Testing a 2-RDM bound against second-order perturbation theory: one B≡S bond of BS⁺ at 1.56 Å

BS⁺, with its nuclei 1.56 Å apart along z. We keep 6 electrons in 6 localized RHF/cc-pVDZ orbitals, and freeze the other 14. Filled in the mean field: 1 = σ(B–S), 2 = πx(B–S), 3 = πy(B–S). Empty: 4 = πx*(B–S), 5 = πy*(B–S), 6 = σ*(B–S).

H = Σ h_pq E_pq + ½ Σ (pq|rs)(E_pq E_rs − δ_qr E_ps), where E_pq = a_p†a_q + b_p†b_q, and a and b annihilate up and down electrons. Our bounds are for this finite model, defined by these rounded integrals, with h_pq = h_qp, (pq|rs) = (qp|rs) = (rs|pq) and all others zero. All energies are in millihartree.
h11 = −3436, h22 = −2722, h33 = −2722, h44 = −2339, h55 = −2339, h66 = −2303, h16 = 82, h24 = 40, h35 = 40
(11|11) = 609, (11|22) = 448, (11|33) = 448, (11|44) = 423, (11|55) = 423, (11|66) = 501, (22|22) = 428, (22|33) = 389, (22|44) = 380, (22|55) = 353, (22|66) = 417, (33|33) = 428, (33|44) = 353, (33|55) = 380, (33|66) = 417, (44|44) = 411, (44|55) = 376, (44|66) = 390, (55|55) = 411, (55|66) = 390, (66|66) = 467
(12|12) = 63, (13|13) = 63, (14|14) = 31, (15|15) = 31, (16|16) = 89, (23|23) = 20, (24|24) = 97, (25|25) = 10, (26|26) = 28, (34|34) = 10, (35|35) = 97, (36|36) = 28, (45|45) = 17, (46|46) = 38, (56|56) = 38
(11|16) = 9, (11|24) = 28, (11|35) = 28, (22|16) = −25, (22|24) = −31, (22|35) = −24, (33|16) = −25, (33|24) = −24, (33|35) = −31, (44|16) = 33, (44|24) = 39, (44|35) = 32, (55|16) = 33, (55|24) = 32, (55|35) = 39, (66|16) = −18, (66|24) = −10, (66|35) = −10
(12|14) = 22, (12|26) = −4, (12|46) = 43, (13|15) = 22, (13|36) = −4, (13|56) = 43, (14|26) = 23, (14|46) = 24, (15|36) = 23, (15|56) = 24, (16|24) = 73, (16|35) = 73, (23|25) = −4, (23|34) = −4, (23|45) = 14, (24|35) = 76, (25|34) = 10, (25|45) = 3, (26|46) = 4, (34|45) = 3, (36|56) = 4

To see why a bound on the energy E of the lowest singlet is loose, we weaken the correlation. Let F = Σ ε_p n_p, where ε is the diagonal of the Fock matrix, and replace H by F + λ(H − F). Does the bound get the energy right to second order in λ, and which conditions make it do so? The variational 2-RDM (two-electron reduced density matrix) lower bound, or bootstrap, is a semidefinite program. Its unknowns are the one- and two-body moments (expectation values), and it minimizes ⟨H⟩ under conditions that the true state meets. The moments that it finds, the minimizer, need not be those of any state. They can be taken real, and averaged over spin rotations and the changes of orbitals' signs that leave H unchanged. We start with the sum rules ⟨N⟩ = 6, ⟨E_pq N⟩ = 6⟨E_pq⟩ and ⟨S²⟩ = 0, and with ⟨O†O⟩ ≥ 0 for every O that removes two electrons (the P condition), adds two (Q) or moves one (G). At each step we try further conditions, shortlist them by their results, and from that list keep the cheapest that gains at least two thirds as much as the best, as λ → 0 when we aim at weak coupling and otherwise at λ = 1.

For orbital 1, say, α1 = a1†a1, β1 = b1†b1, α1′ = 1 − α1, n1 = E11, m1 = 2 − n1, S1 is its spin, and z1, s1 and d1 project on zero, single and double occupation. A configuration lists the number of electrons in each orbital. The upper bound comes from a trial state, here the lowest singlet eigenvector, at −11519.100. Its main configurations, with their weights rounded down, are 222000 92.4%, 211110 2.0%, 202200 1.6%, 220020 1.6%, 112101 0.58%, 121011 0.58%. Numbers are computed in floating point unless they are called proved. Proved bounds are rounded outwards. Unproved energies and gains can be off by 1 in their last digit, as we round them so that they add up. Working uses the printed numbers, an expectation value given without working uses the unrounded moments, and a 0 may be a small number rounded.

The ε_p = h_pp + Σ_i [2(pp|ii) − (pi|pi)], summed over filled i, are −1161, −703, −703, −165, −165 and 222. The mean-field determinant has ⟨H⟩ = −11447.
Second-order perturbation theory lowers the energy by λ² times the sum over excitations of a squared matrix element divided by the rise in F. That is 4(76² − 76·10 + 10²)/1076 ≈ 19.02 for 23→45, 97²/1076 ≈ 8.74 for 22→44, 97²/1076 ≈ 8.74 for 33→55, 4(23² − 23·73 + 73²)/1921 ≈ 8.70 for 12→46, 4(23² − 23·73 + 73²)/1921 ≈ 8.70 for 13→56, 89²/2766 ≈ 2.86 for 11→66, 31²/1992 ≈ 0.48 for 11→44, 31²/1992 ≈ 0.48 for 11→55 and 1.04 for the rest, which add up to 58.76.

At λ = 1, ½ and ¼, the lowest singlet's energy less the determinant's, divided by λ², is −72.100, −63.461 and −60.745. The gaps that P, Q and G leave, divided by λ², are 4.252, 1.860 and 1.408. Their limit as λ → 0 comes from another semidefinite program, for the first- and second-order changes in the moments, and is 1.192. It isn't zero, so P, Q and G get even the second-order energy wrong.

Step 1. We aim at weak coupling, and look at λ = ¼, with the lowest eigenvector there as the trial state. We show a few of the moments, rounded, in units of 10⁻⁵. We mostly pick ones that differ a lot from the trial state's, or that a test below depends on.
moment | meaning | trial state | minimizer
z1 | σ(B–S) empty | 10 | 18
m3n6 | holes in πy(B–S) times electrons in σ*(B–S) | 37 | 58
S1·S4 | spin correlation of σ(B–S) and πx*(B–S) | 7 | 8
S2·S3 | spin correlation of πx(B–S) and πy(B–S) | −16 | −24
S4·S5 | spin correlation of πx*(B–S) and πy*(B–S) | −16 | −26
E12E64 | electrons from πx(B–S) to σ(B–S) and from πx*(B–S) to σ*(B–S) | −22 | −37
E52E43 | electrons from πx(B–S) to πy*(B–S) and from πy(B–S) to πx*(B–S) | 2459 | 2180
Against the trial state, the minimizer changes the terms of H that move no electrons by +0.099. Among the others, it saves most on moving two electrons from πx(B–S) and πy(B–S) to πx*(B–S) and πy*(B–S) (−0.076), then a pair from σ(B–S) to πx*(B–S) (−0.053), then a pair from σ(B–S) to πy*(B–S) (−0.053).

To leading order, a double excitation's probability is the square of its amplitude, the moment that moves two electrons from given filled to given empty spin orbitals. So the sum of those squares, divided by half the number of excited electrons, should be at most 1 to that order. It is 0.994 in the trial state and 1.028 in the minimizer, which gets more amplitude than it pays for in excited electrons.

To find the numbered tests, we scan thousands of simple inequalities at the minimizer, and pick a few that it breaks, favouring short ones with a large estimated gain.

Erdahl's T1 condition is ⟨O†O + OO†⟩ ≥ 0 for any sum O of products of three annihilators. The three-body terms cancel.
(1) This tests the amplitude for moving two electrons from πx(B–S) and πx*(B–S) to σ(B–S) and σ*(B–S) with the T1 operators u = a1a3a6 and v = a2a3a4, writing (u,v) for ⟨u†v + vu†⟩.
(u,u) = ⟨α1α3α6 + α1′α3′α6′⟩ = ⟨½ n6 + ¼ m1m3 − ¼ m1n6 − ¼ m3n6 + ⅓ S1·S3 + ⅓ S1·S6 + ⅓ S3·S6⟩ = ½(84) + ¼(43) − ¼(91) − ¼(58) + ⅓(−8) + ⅓(−36) + ⅓(8) = 3.5
(v,v) = ⟨α2α3α4 + α2′α3′α4′⟩ = ⟨½ n4 + ¼ m2m3 − ¼ m2n4 − ¼ m3n4 + ⅓ S2·S3 + ⅓ S2·S4 + ⅓ S3·S4⟩ = ½(268) + ¼(123) − ¼(371) − ¼(128) + ⅓(−24) + ⅓(−105) + ⅓(19) ≈ 3.3
(u,v) = ⟨a1†a6†a4a2⟩ = ⟨⅙ E12E64 − ⅙ E62E14⟩ = ⅙(−37) − ⅙(−8) ≈ −4.8
For O = u + v, (O,O) = 3.5 + 3.3 + 2(−4.8) = −2.8, which is impossible. The trial state gives 0.1.

(2) W = 5 S1·S6 − 3 S1·S4 vanishes unless σ(B–S) has an unpaired electron. If only orbital 6 has one too, W ≥ −15/4, and if only 4 has, W ≥ −¾. If both have, W is ½ in the quartet and −4 or 3 in the doublets. So W ≥ −4 s1.
⟨4 s1 + 5 S1·S6 − 3 S1·S4⟩ = 4(48) + 5(−36) − 3(8) = −12, which is impossible. The trial state gives 32. Mixing in 12/44 ≈ 27% of the trial state would repair it, so alone it can close at most that much of the gap.

T2 is like T1, but for products of a creator followed by two annihilators. T2′ extends T2 by letting each of its two squares add its own single annihilators, on any of the same orbitals, to O. Braces limit O to some orbitals. Three sets in braces give the orbitals for each of O's three factors. Doublet or quartet limits O to that spin.
A condition's cost is its number of Lagrange multipliers: one for an equation or inequality, and r(r + 1)/2 for each spin block with r rows, which makes 2034 for P, Q and G.
Several candidates are chosen in advance, with each factor on all the filled or all the empty orbitals. They include two blocks of T2′ that we already expect, together, to get the second order right. To search for good orbitals for another condition, we estimate the gains of many choices at the λ that we look at, solve with up to three of the most promising, and list the best at that λ. Other candidates may just take the orbitals of a numbered test. In all we solve with 20 conditions, and list 13.
condition | cost | gap/λ² at 1 | at ½ | at ¼ | as λ → 0
(2) alone | 1 | 4.252 | 1.857 | 1.392 | 1.185
T1 on {3}{1,2}{4,6} | 46 | 4.093 | 1.810 | 1.366 | 1.172
T2 on {1,6}†{1,6}{2,4} | 172 | 4.238 | 1.736 | 1.185 | 0.934
quartet T2 on {1,3,5,6} | 300 | 4.096 | 1.678 | 1.151 | 0.888
T2′ on {1,2}†{1,2}{4,6} | 336 | 4.225 | 1.845 | 1.353 | 1.116
T1 on {1,3}{1,2,3}{4,5,6} | 345 | 3.489 | 1.524 | 1.081 | 0.866
T2 on {1,2,3}†{4,5,6}{4,5,6} | 423 | 4.252 | 1.860 | 1.408 | 1.192
T2′ on {1,2,3}†{4,5,6}{4,5,6} | 825 | 3.802 | 1.339 | 0.714 | 0.376
T2′ on {4,5,6}†{1,2,3}{1,2,3} | 825 | 3.481 | 1.297 | 0.782 | 0.495
T2′ on {1,2,3}†{4,5,6}{4,5,6} plus T2′ on {4,5,6}†{1,2,3}{1,2,3} | 1650 | 3.424 | 1.015 | 0.436 | 0.000
T2 on {1,2,3}†{1,2,3}{4,5,6} | 1863 | 3.541 | 1.590 | 1.088 | 0.839
T2 on {4,5,6}†{1,2,3}{4,5,6} | 1863 | 3.462 | 1.576 | 1.038 | 0.771
doublet T1 | 2485 | 2.475 | 0.817 | 0.490 | 0.375
The cheapest that gets the second order right, to these digits, is T2′ on {1,2,3}†{4,5,6}{4,5,6} plus T2′ on {4,5,6}†{1,2,3}{1,2,3}. We keep T2′ on {1,2,3}†{4,5,6}{4,5,6}.

Step 2. We aim at weak coupling, and look at λ = ¼, with the lowest eigenvector there as the trial state.
moment | meaning | trial state | minimizer
z1 | σ(B–S) empty | 10 | 15
m1n6 | holes in σ(B–S) times electrons in σ*(B–S) | 87 | 106
n4n6 | electrons in πx*(B–S) times electrons in σ*(B–S) | 30 | 52
n5n6 | electrons in πy*(B–S) times electrons in σ*(B–S) | 30 | 52
E42E53 | electrons from πx(B–S) to πx*(B–S) and from πy(B–S) to πy*(B–S) | −6674 | −6782
With K = n4 + n5 + n6 electrons excited, ⟨K(K − 1)⟩/⟨K⟩ would be 1 for double excitations alone. It is 1.00 in the trial state and 1.17 in the minimizer, whose excitations come in larger bunches.

The ratio of squared amplitudes to excited pairs is now 0.996.

(3) This tests the amplitude for moving a pair from πx*(B–S) to σ*(B–S) with the T1 operators u = a1a6b6, v = a1a4b4 and w = a1a5b5.
(u,u) = ⟨α1α6β6 + α1′α6′β6′⟩ = ⟨½ m1 + d6 − ½ m1n6⟩ = ½(81) + 16 − ½(106) = 3.5
(v,v) = ⟨α1α4β4 + α1′α4′β4′⟩ = ⟨½ m1 + d4 − ½ m1n4⟩ = ½(81) + 59 − ½(52) = 73.5
(w,w) = ⟨α1α5β5 + α1′α5′β5′⟩ = ⟨½ m1 + d5 − ½ m1n5⟩ = ½(81) + 59 − ½(52) = 73.5
(u,v) = ⟨a6†b6†b4a4⟩ = ⟨½ E64²⟩ = ½(39) = 19.5
(u,w) = ⟨a6†b6†b5a5⟩ = ⟨½ E65²⟩ = ½(39) = 19.5
(v,w) = ⟨a5†b5†b4a4⟩ = ⟨½ E54²⟩ = ½(25) = 12.5
For O = 5u − v − w, (O,O) = 25(3.5) + 73.5 + 73.5 − 10(19.5) − 10(19.5) + 2(12.5) = −130.5, which is impossible. The trial state gives 72.

(4) This tests the amplitude for moving two electrons from σ(B–S) and πx*(B–S) to πx(B–S) and σ*(B–S) with the T2 operators u = b1†a1a4, v = b2†a1a6 and w = b1†a2a6.
(u,u) = ⟨α1β1′α4 + α1′β1α4′⟩ = ⟨½ m1 − z1 + ⅔ S1·S4⟩ = ½(81) − 15 + ⅔(5) ≈ 28.8
(v,v) = ⟨α1β2′α6 + α1′β2α6′⟩ = ⟨½ m1 − ¼ m1m2 − ¼ m1n6 + ¼ m2n6 + ⅓ S1·S2 + ⅓ S1·S6 + ⅓ S2·S6⟩ = ½(81) − ¼(49) − ¼(106) + ¼(55) + ⅓(−7) + ⅓(−33) + ⅓(7) = 4.5
(w,w) = ⟨β1′α2α6 + β1α2′α6′⟩ = ⟨½ m2 − ¼ m1m2 + ¼ m1n6 − ¼ m2n6 + ⅓ S1·S2 + ⅓ S1·S6 + ⅓ S2·S6⟩ = ½(269) − ¼(49) + ¼(106) − ¼(55) + ⅓(−7) + ⅓(−33) + ⅓(7) = 124
(u,v) = ⟨−a6†b1†b2a4⟩ = ⟨−⅓ E12E64 − ⅙ E62E14⟩ = −⅓(−25) − ⅙(−13) = 10.5
(u,w) = ⟨a2†a6†a4a1⟩ = ⟨⅙ E21E64 − ⅙ E61E24⟩ = ⅙(−135) − ⅙(213) = −58
(v,w) = ⟨−a2†b2†b1a1⟩ = ⟨−½ E21²⟩ = −½(24) = −12
For O = 5u − 4v + 2w, (O,O) = 25(28.8) + 16(4.5) + 4(124) − 40(10.5) + 20(−58) − 16(−12) = −100, which is impossible. The trial state gives 173.

We can ask that a few orbitals have a positive reduced density matrix, with only the electron numbers and spins that the other orbitals can complete. Its higher moments are new unknowns, shared with any other condition on those orbitals.
We solve with 17 conditions, and list 9.
condition | cost | gap/λ² at 1 | at ½ | at ¼ | as λ → 0
density matrix of {1,2,6} | 105 | 3.686 | 1.312 | 0.699 | 0.343
T2 on {1,2}†{1,2}{4,6} | 172 | 3.802 | 1.331 | 0.708 | 0.373
T1 on {1,4,5,6} | 220 | 3.638 | 1.297 | 0.697 | 0.373
quartet T2 on {1,2,4,6} | 300 | 3.709 | 1.204 | 0.626 | 0.324
T2′ on {1,6}†{1,6}{2,4} | 336 | 3.649 | 1.196 | 0.632 | 0.328
T1 on {1,2,3}{1,2,3}{4,5,6} | 423 | 3.265 | 1.154 | 0.597 | 0.281
T1 on {3,5}{1,2,4,6}{1,2,4,6} | 606 | 3.237 | 1.078 | 0.611 | 0.350
T2′ on {4,5,6}†{1,2,3}{1,2,3} | 825 | 3.424 | 1.015 | 0.436 | 0.000
T2 on {4,5,6}†{1,2,3}{4,5,6} | 1863 | 3.176 | 1.144 | 0.575 | 0.249
The cheapest that gets the second order right, to these digits, is T2′ on {4,5,6}†{1,2,3}{1,2,3}. We keep T2′ on {4,5,6}†{1,2,3}{1,2,3}.

Step 3. We aim at full strength, and look at λ = 1. The unit is now 10⁻⁴.
moment | meaning | trial state | minimizer
n4 | electrons in πx*(B–S) | 660 | 739
n5 | electrons in πy*(B–S) | 660 | 739
m1n6 | holes in σ(B–S) times electrons in σ*(B–S) | 198 | 265
m2n4 | holes in πx(B–S) times electrons in πx*(B–S) | 1009 | 1167
E42E53 | electrons from πx(B–S) to πx*(B–S) and from πy(B–S) to πy*(B–S) | −2643 | −2903
Against the trial state, the minimizer changes the terms of H that move no electrons by +6.51. Among the others, it saves most on moving two electrons from πx(B–S) and πy(B–S) to πx*(B–S) and πy*(B–S) (−4.02), then a pair from πx(B–S) to πx*(B–S) (−1.74), then a pair from πy(B–S) to πy*(B–S) (−1.74).

(5) This tests the amplitude for moving two electrons from πx(B–S) and πx*(B–S) to σ(B–S) and σ*(B–S) with the T2 operators u = b5†a1a6, v = b5†a2a4 and w = b5†a3a5.
(u,u) = ⟨α1β5′α6 + α1′β5α6′⟩ = ⟨½ n6 + ¼ m1n5 − ¼ m1n6 − ¼ n5n6 + ⅓ S1·S5 + ⅓ S1·S6 + ⅓ S5·S6⟩ = 2
(v,v) = ⟨α2α4β5′ + α2′α4′β5⟩ = ⟨½ n4 − ¼ m2n4 + ¼ m2n5 − ¼ n4n5 + ⅓ S2·S4 + ⅓ S2·S5 + ⅓ S4·S5⟩ = 10
(w,w) = ⟨α3α5β5′ + α3′α5′β5⟩ = ⟨½ n5 − d5 + ⅔ S3·S5⟩ = 44
(u,v) = ⟨a1†a6†a4a2⟩ = ⟨⅙ E12E64 − ⅙ E62E14⟩ = −11
(u,w) = ⟨a1†a6†a5a3⟩ = ⟨⅙ E13E65 − ⅙ E63E15⟩ = −11
(v,w) = ⟨a3†a5†a4a2⟩ = ⟨⅙ E32E54 − ⅙ E52E34⟩ = −4
For O = 3u + 2v + w, (O,O) = 9(2) + 4(10) + 44 + 12(−11) + 6(−11) + 4(−4) = −112, which is impossible. The trial state gives 42.

We solve with 12 conditions, and list 6.
condition | cost | gap/λ² at 1 | at ½ | at ¼ | as λ → 0
(5) with any coefficients | 6 | 3.333 | 1.015 | 0.436 | 0.000
T1 on {1,2,3}{1,2,3}{4,5,6} | 423 | 3.062 | 0.923 | 0.381 | 0.000
T2′ on {1,4,6} | 606 | 3.375 | 1.015 | 0.436 | 0.000
quartet T2 on {1,3,5,6}†{1,2,4,6}{2,3,4,6} | 820 | 3.161 | 0.921 | 0.391 | 0.000
T1 on {1,2,3,4,6} | 875 | 3.017 | 0.899 | 0.395 | 0.000
T2 on {1,2,3}†{1,2,3}{4,5,6} | 1863 | 2.937 | 0.923 | 0.386 | 0.000
We keep T1 on {1,2,3}{1,2,3}{4,5,6}.

Step 4. We aim at full strength, and look at λ = 1.
moment | meaning | trial state | minimizer
m2 | holes in πx(B–S) | 664 | 726
n4 | electrons in πx*(B–S) | 660 | 726
n5 | electrons in πy*(B–S) | 660 | 726
E42² | a pair from πx(B–S) to πx*(B–S) | −2551 | −2686
E42E53 | electrons from πx(B–S) to πx*(B–S) and from πy(B–S) to πy*(B–S) | −2643 | −2945
Against the trial state, the minimizer changes the terms of H that move no electrons by +6.02. Among the others, it saves most on moving two electrons from πx(B–S) and πy(B–S) to πx*(B–S) and πy*(B–S) (−4.21), then a pair from πx(B–S) to πx*(B–S) (−1.31), then a pair from πy(B–S) to πy*(B–S) (−1.31).

We solve with 9 conditions, and list 5.
condition | cost | gap/λ² at 1 | at ½ | at ¼ | as λ → 0
T1 on {1,2,3}{4,5,6}{4,5,6} | 423 | 3.060 | 0.914 | 0.377 | 0.000
T2 on {2,3,4} | 423 | 3.062 | 0.923 | 0.381 | 0.000
T2 on {2,3,4,5}†{4,5}{2,3,4,5} | 1386 | 3.051 | 0.923 | 0.381 | 0.000
T2 on {4,5,6}†{1,2,3}{4,5,6} | 1863 | 2.930 | 0.888 | 0.371 | 0.000
T1 on {1,2,6}{2,3,5,6}{1,3,4,5,6} | 1901 | 2.474 | 0.676 | 0.280 | 0.000
We keep T1 on {1,2,6}{2,3,5,6}{1,3,4,5,6}.

At λ = 1 the gap is now 2.474, and the error in the second-order energy has gone from 1.192 to 0.000. Leaving out each addition in turn would lose 0.070, 0.090, 0.023 and 0.588 at λ = 1. For comparison, P, Q and G would leave 2.443 with all of T1 at a cost of 2695, or 0.544 with all of T2′ at a cost of 30201.

For the conditions that we kept, the Lagrange multipliers write H as a constant plus terms with nonnegative expectation values (a sum-of-squares certificate, too long to print). Rounding them and the trial state, checking in exact arithmetic and rounding the result outwards proves −11521.574 ≤ E ≤ −11519.099.
Evaluating the certificate in the trial state shows where the remaining gap is, rounded so as to add up: 0.043 in P, 0.075 in Q, 1.610 in G, 0.055 in T2′ on {1,2,3}†{4,5,6}{4,5,6}, 0.049 in T2′ on {4,5,6}†{1,2,3}{1,2,3}, 0.021 in T1 on {1,2,3}{1,2,3}{4,5,6} and 0.621 in T1 on {1,2,6}{2,3,5,6}{1,3,4,5,6}.